The vorticity at which a superconducting disc nucleates in a non-uniform field

The linearized Ginzburg–Landau operator H = (−i∇ − A)² acts on the continuum disc r < 1, with ∂ψ/∂r = 0 at r = 1. The field is B = 6 − 16r², plus a line of 0.25 flux quanta at the centre, where ψ vanishes, so A_φ = 0.25/r + 3r − 4r³. Which angular factor e^(imφ) has the lowest level E, and what is E?

Bounds are rounded outwards (lower ones down, upper ones up). Gaps come from the printed numbers.

The enclosed flux is Φ = 0.25 + 3r² − 4r⁴ quanta, and sector m has the potential (m − Φ)²/r². Since −0.75 ≤ Φ ≤ 0.8125, any m < −1 or m > 1 has a higher potential everywhere than the nearer of those two, and can't be lowest. Put x = r² and write the radial function as r^|m − 0.25| f(x). For f > 0 obeying the boundary conditions, a sector's lowest level lies within the range of Hf/f (Barta). When its numerator and denominator are expanded in x^j(1 − x)^(n − j), with n the larger degree, Hf/f is a weighted mean of the ratios of their coefficients. Numerical solutions suggest separating the sectors at 1.62.

m = 0: Hf = [−8x f″ − 10f′ + (3 + 14x − 48x² + 32x³)f]/2, with f′(1) = −(1/8)f(1).
  f = 39 + x + 16x² − 26x³ + 10x⁴, f′ = 1 + 32x − 78x² + 40x³,
  Hf/f = (107 − 27x + 218x² − 14x³ − 1070x⁴ + 1900x⁵ − 1312x⁶ + 320x⁷)/(78 + 2x + 32x² − 52x³ + 20x⁴).
The ratios are 107/78 ≈ 1.37, 722/548 ≈ 1.32, 2303/1682 ≈ 1.37, 4416/2868 ≈ 1.54, 4259/2902 ≈ 1.47, 2628/1736 ≈ 1.51, 899/570 ≈ 1.58, 122/80 ≈ 1.53, all below 1.62.

m = −1: Hf = [−8x f″ − 18f′ + (15 − 2x − 48x² + 32x³)f]/2, with f′(1) = −(5/8)f(1).
  f = 13 − 5x, f′ = −5,
  Hf/f = (285 − 101x − 614x² + 656x³ − 160x⁴)/(26 − 10x).
The ratios are 285/26 ≈ 10.96, 1039/94 ≈ 11.05, 793/126 ≈ 6.29, 265/74 ≈ 3.58, 66/16 ≈ 4.13, all above 1.62.

m = 1: Hf = [−8x f″ − 14f′ − (9 − 30x + 48x² − 32x³)f]/2, with f′(1) = −(3/8)f(1).
  f = 29 − 26x + 27x² − 25x³ + 15x⁴ − 5x⁵ + x⁶, f′ = −26 + 54x − 75x² + 60x³ − 25x⁴ + 6x⁵,
  Hf/f = (103 − 84x − 165x² + 931x³ − 1863x⁴ + 2235x⁵ − 1679x⁶ + 750x⁷ − 208x⁸ + 32x⁹)/(58 − 52x + 54x² − 50x³ + 30x⁴ − 10x⁵ + 2x⁶).
The ratios are 103/58 ≈ 1.776, 843/470 ≈ 1.794, 2871/1726 ≈ 1.663, 6076/3744 ≈ 1.623, 8532/5260 ≈ 1.622, 8208/4948 ≈ 1.659, 5424/3112 ≈ 1.743, 2349/1262 ≈ 1.861, 566/300 ≈ 1.887, 52/32 ≈ 1.625, all above 1.62.

So the ground state has m = 0. Polynomials fitted to flatten Hf/f about the numerical energies, checked exactly, for it and for m = 1, which lies about 0.248 higher:
degree | E ≥ | E ≤ | m = 1 level ≥ | ≤ | E's gap/splitting | seconds
3 | 0.9 | 2.1 | 1.0 | 2.4 | 4.8 | 0.01
4 | 1.466 | 1.483 | 1.61 | 1.82 | 0.069 | 0.02
6 | 1.4730 | 1.4763 | 1.7197 | 1.7256 | 0.013 | 0.02
8 | 1.474683 | 1.474702 | 1.72264 | 1.72281 | 7.7e-5 | 0.03
11 | 1.47469271 | 1.47469294 | 1.72272498 | 1.72272539 | 9.3e-7 | 0.06

The candidate sectors' lowest levels are about 6.054 (m = −1), 1.475 (m = 0) and 1.723 (m = 1).

The lowest sector as B is scaled, with the flux line fixed:
factor | m | lower | upper
0.3 | 0 | 0.7613 | 0.7614
0.55 | 0 | 0.9662 | 0.9663
0.85 | 0 | 1.2857 | 1.2858
1 | 0 | 1.4746 | 1.4747
1.1 | 0 | 1.6112 | 1.6113